Band bottom of a hexagonal array of quantum dots with space group P31c

A particle in the infinite continuum has H = −∇²/(4π²) + V. The cell is spanned by two unit vectors 120° apart and a perpendicular one of length 1. With centres in fractional coordinates, V = −1.5 in balls of radius 0.17 centred at (0, 1/3, 0.4), (0, 1/3, 0.9), (1/3, 0, 0.4), (1/3, 0, 0.9), (2/3, 2/3, 0.4) and (2/3, 2/3, 0.9); V = −1.5 in balls of radius 0.08 centred at (1/3, 2/3, 1/2) and (2/3, 1/3, 0); and V = 0 elsewhere. Bound its least energy E₀.

Bounds are rounded outwards (lower ones down, upper ones up), and each term in a sum's upper bound is rounded up. Percentage widths come from the printed numbers.

The balls fill f = 6×(4π/3)×0.17³/(√3/2) ≈ 0.142579 and 2×(4π/3)×0.08³/(√3/2) ≈ 0.004953 of the cell. So ⟨V⟩ ≈ −0.221298, its variance is σ² ≈ 0.282974, and −1.5 ≤ E₀ ≤ −0.2212. Wave vectors are listed in the reciprocal basis, so exp(2πi G·r) is periodic for integers G = (h, j, l), and |G|² = (4/3)[h² + hj + j² + 0.75l²]. The ground state is periodic, and every wave but the constant has kinetic energy t = |G|² ≥ 1. Temple's bound fails, since 1 − 1.5 doesn't exceed ⟨V⟩. Capping all those t at 1 lowers H to 1 + V minus the projector on the constant. So E is a lower bound if 1 + V − E is positive, with harmonic mean at least 1. At E = −0.7828 that mean is 1/(0.142579/0.2828 + 0.004953/0.2828 + 0.852468/1.7828) ≈ 1.00015.

The Fourier coefficients are V(G) = Σ V f F S, where F = 3(sin x − x cos x)/x³ at x = 2π|G| × radius, and S is the mean of exp(−2πi G·r) over the centres. Let w sum |V(G)|² over a set of equivalent G, so that by Parseval the w total σ². Among the first shells, it vanishes for (0, 0, 1), (2, −1, 1) and (1, 1, 1). Off the constant, H ≥ t − 1.5, so by the Schur complement any E below −0.5 with Σ w/(t − 1.5 − E) ≤ ⟨V⟩ − E is a lower bound. Try E = −0.5001, with F and w calculated from unrounded values:

G | count | t | x | F | S | w | w/(t − 0.9999) ≤
(1, 0, 0) | 6 | 4/3 | 1.23, 0.58 | 0.856, 0.967 | 0, −0.5 | 7.74×10⁻⁵ | 0.00024
(1, 0, 1) | 12 | 7/3 | 1.63, 0.77 | 0.758, 0.942 | 0, 0.866i | 0.000441 | 0.00034
(1, 1, 0) | 6 | 4 | 2.14, 1.01 | 0.612, 0.903 | −0.5 − 0.866i, 1 | 0.09781 | 0.03261
(0, 0, 2) | 2 | 4 | 2.14, 1.01 | 0.612, 0.903 | 0.309 + 0.951i, 1 | 0.03544 | 0.01182
(2, 0, 0) | 6 | 16/3 | 2.47, 1.16 | 0.510, 0.872 | 0, −0.5 | 6.29×10⁻⁵ | 0.00002
(1, 0, 2) | 12 | 16/3 | 2.47, 1.16 | 0.510, 0.872 | 0, −0.5 | 0.000126 | 0.00003

The remaining 0.14902, or 53% of σ², has t ≥ 19/3 and adds at most 0.02795. The total, 0.07301, is under ⟨V⟩ − E ≥ 0.27880, so E₀ ≥ −0.5001, which beats −0.7828.

Now keep all waves below t = Λ, and write [g] for a function's matrix in them. Schur's bound subtracts ([V²] − [V]²)/(Λ − 1.5 − E) from [V]. Capping the kinetic energy at Λ replaces [V] by [1/(Λ + V − E)]⁻¹ − Λ + E, since a positive g is at least [1/g]⁻¹. Either way, E is a lower bound if t plus that matrix has no eigenvalue below E.

waves | Λ | Ritz (upper) | Schur | capped | width/(⟨V⟩ − E₀) | time
1 | 1 | −0.22 | −0.92 | −0.79 | 1098% | 6 ms
21 | 4 | −0.221 | −0.322 | −0.315 | 181% | 8 ms
59 | 19/3 | −0.258 | −0.298 | −0.293 | 67% | 20 ms
145 | 12 | −0.2704 | −0.2807 | −0.2800 | 18% | 0.1 s
405 | 25 | −0.2721 | −0.2759 | −0.2758 | 7.1% | 0.8 s
1057 | 44 | −0.2732 | −0.2745 | −0.2745 | 2.5% | 13 s

So −0.2745 ≤ E₀ ≤ −0.2732. The table's percentages take ⟨V⟩ − E₀ as 0.051902. From 145 waves on, the width falls about as Λ^−1.5. The Ritz state has kinetic energy 0.061, and 22% and 0.51% of its weight in the two sets of balls, which fill 14% and 0.50%.

Second-order perturbation theory has Σw/t ≈ 0.00006 + 0.00019 + 0.02445 + 0.00886 + 0.00001 + 0.00002, plus at most 0.02353. Its energy, in [−0.2785, −0.2548], isn't placed on either side of E₀ by these bounds.

At other strengths:

V scaled by | ⟨V⟩ | capped, one wave | E₀ from 405 waves
−1 | 0.2213 | 0.0918 | [0.1828, 0.1853]
0.25 | −0.0553 | −0.0787 | [−0.05830, −0.05810]
1 | −0.2213 | −0.7828 | [−0.2758, −0.2721]
4 | −0.8852 | −5.1712 | [−2.220, −2.139]